Bounds on the magnetization curve of the spin-1/2 Heisenberg antiferromagnet on the bilayer Lieb lattice, J = (1, 1, 1)

Spins 1/2 sit on the infinite bilayer Lieb lattice. Its 2D cell has six sites (A1, A2, B1 to B4), and B1(0,1) is B1 shifted by (0,1) cells. Each cell's eleven bonds form three symmetry classes:
class 1, J₁ = 1: A1–B1, A1–B1(0,1), A1–B3, A1–B3(−1,0), A2–B2, A2–B2(0,1), A2–B4, A2–B4(−1,0) (in a layer, making separate nets)
class 2, J₂ = 1: A1–A2 (rungs, making dimers)
class 3, J₃ = 1: B1–B2, B3–B4 (rungs, making dimers)
H = Σ J Sᵢ·Sⱼ − h Σ Sᶻᵢ counts each bond once, with ħ = 1. Bound the ground-state energy per site e at every h ≥ 0, and the field h* at which all spins become polarized.

Decimal bounds and ranges are rounded outwards (lower ends down, upper ends up). Gaps and the trial energy's size come from the rounded bounds.

Let c₁, c₂, c₃ be the mean of ⟨S·S⟩ over each class, and m that of ⟨Sᶻ⟩, which by site letter is m = (1/3)m(A) + (2/3)m(B). Then e = (4/3)c₁ + (1/6)c₂ + (1/3)c₃ − hm. A piece with total spin T has Tᶻ ≤ T, so any rising line under its levels, plotted against T, is an operator inequality in Tᶻ. Averaged over the piece's symmetry copies, it holds for these means in any state. S₁, S₂, … are a piece's spins as listed, and a sum of spins shares its letter with its quantum number.

The bond A1–B1 has levels −3/4, 1/4 at T = 0, 1, so c₁ ≥ max[−3/4, m(A) + m(B) − 3/4].
The bond A1–A2 likewise gives c₂ ≥ max[−3/4, 2m(A) − 3/4].
The bond B1–B2 likewise gives c₃ ≥ max[−3/4, 2m(B) − 3/4].
(a) On the four-arm star {A1, B1, B3, B1(0,1), B3(−1,0)}, K = S₂+S₃+S₄+S₅ and T = S₁+K give S₁·K = (1/2)T(T+1) − (1/2)K(K+1) − 3/8. Its lowest level for each T is −1, −3/2, 1 at T = 1/2, 3/2, 5/2, and Tᶻ averages to m(A) + 4m(B). So
  4c₁ ≥ max[−3/2, (5/2)m(A) + 10m(B) − 21/4].
(b) On the five-arm star {A1, A2, B1, B3, B1(0,1), B3(−1,0)}, K = S₂+…+S₆ and T = S₁+K give S₁·K = (1/2)T(T+1) − (1/2)K(K+1) − 3/8. Its lowest level for each T is −3/4, −5/4, −7/4, 5/4 at T = 0, 1, 2, 3, and Tᶻ averages to 2m(A) + 4m(B). So
  4c₁ + c₂ ≥ max[−7/4, 6m(A) + 12m(B) − 31/4].

Minimizing e under these, with c₁ ≤ 1/4, c₂ ≤ 1/4, c₃ ≤ 1/4, |m(A)| ≤ 1/2 and |m(B)| ≤ 1/2, gives a broken line:
h | optimal c₁, c₂, c₃ | optimal m(A), m(B) | e ≥
0 to 1 | −3/8, −1/4, −3/4 | 1/4, 0 | −19/24 − (1/12)h
1 to 2 | −3/8, −1/4, −1/2 | 1/4, 1/8 | −17/24 − (1/6)h
2 to 13/3 | −2/7, −17/28, 1/28 | 1/14, 11/28 | −79/168 − (2/7)h
above 13/3 | 1/4, 1/4, 1/4 | 1/2, 1/2 | 11/24 − (1/2)h
As e is concave in h, and its slope is at least −1/2, only the corners need proof, each by a positive combination of the inequalities:
  h = 0: e = (1/3)c₃ + (2/3)c₁ + (1/6)(4c₁ + c₂) ≥ −1/4 − 1/4 − 7/24 = −19/24
  h = 1: e = (1/6)(c₂ − 2m(A)) + (1/3)(c₃ − 2m(B)) + (4/3)c₁ ≥ −1/8 − 1/4 − 1/2 = −7/8
  h = 2: e = (2/3)(c₁ − m(A) − m(B)) + (1/3)(c₃ − 2m(B)) + (1/6)(4c₁ + c₂) ≥ −1/2 − 1/4 − 7/24 = −25/24
  h = 13/3: e = (20/27)(c₁ − m(A) − m(B)) + (1/6)(c₂ − 2m(A)) + (1/3)(c₃ − 2m(B)) + (2/27)(8c₁ − 5m(A) − 20m(B)) ≥ −5/9 − 1/8 − 1/4 − 7/9 = −41/24

Trial states give upper bounds. In the cone state the spins have azimuth 0° at A1, 180° at A2, 180° at B1, 0° at B2, 180° at B3, 0° at B4 in every cell, and one polar angle θ. So e ≤ −(11/24) sin²θ + (11/24) cos²θ − (1/2)h cos θ, which is least at cos θ = (3/11)h, up to 1.
State 1 has A1, B2 and B4 down and the rest up: c₁ = −1/4, c₂ = −1/4, c₃ = −1/4 and m = 0, so e ≤ −11/24.
State 2 has all spins up: c₁ = 1/4, c₂ = 1/4, c₃ = 1/4 and m = 1/2, so e ≤ 11/24 − (1/2)h.

The pieces are added one at a time below. Gaps are relative to 0.458, the size of the trial energy at h = 0. The last column is what the inequalities allow once e is at most the trial energy, before that is rounded.
h | e ≥ from bonds | with (a) | with (b) | e ≤ | gap | m over its saturated value
0 | −1.375 | −0.875 | −0.792 | −0.458 (state 1) | 73% | ≤ 0.58
1 | −1.375 | −0.875 | −0.875 | −0.526 (cone) | 76% | ≤ 0.71
2 | −1.375 | −1.125 | −1.042 | −0.731 (cone) | 68% | ≤ 0.84
3 | −1.542 | −1.375 | −1.328 | −1.071 (cone) | 56% | 0.19 to 0.96
4 | −1.709 | −1.625 | −1.614 | −1.541 (state 2) | 16% | 0.50 to 1.00

Above h = 13/3 the lower bound equals the polarized state's energy, so h* ≤ 13/3. The cone is lower than that state up to h = 11/3. Small tilts εu, with u = −2, 2, 1, −1, 1, −1 on A1, A2, B1, B2, B3, B4, do better. As Σ(uᵢ − uⱼ)² is 72, 16 and 8 by class, they change a cell's energy by ε²/2 times hΣSᵢuᵢ² − ΣJSᵢSⱼ(uᵢ − uⱼ)² = 6h − 24, which is negative for h < 4. So 4.000 ≤ h* ≤ 4.334.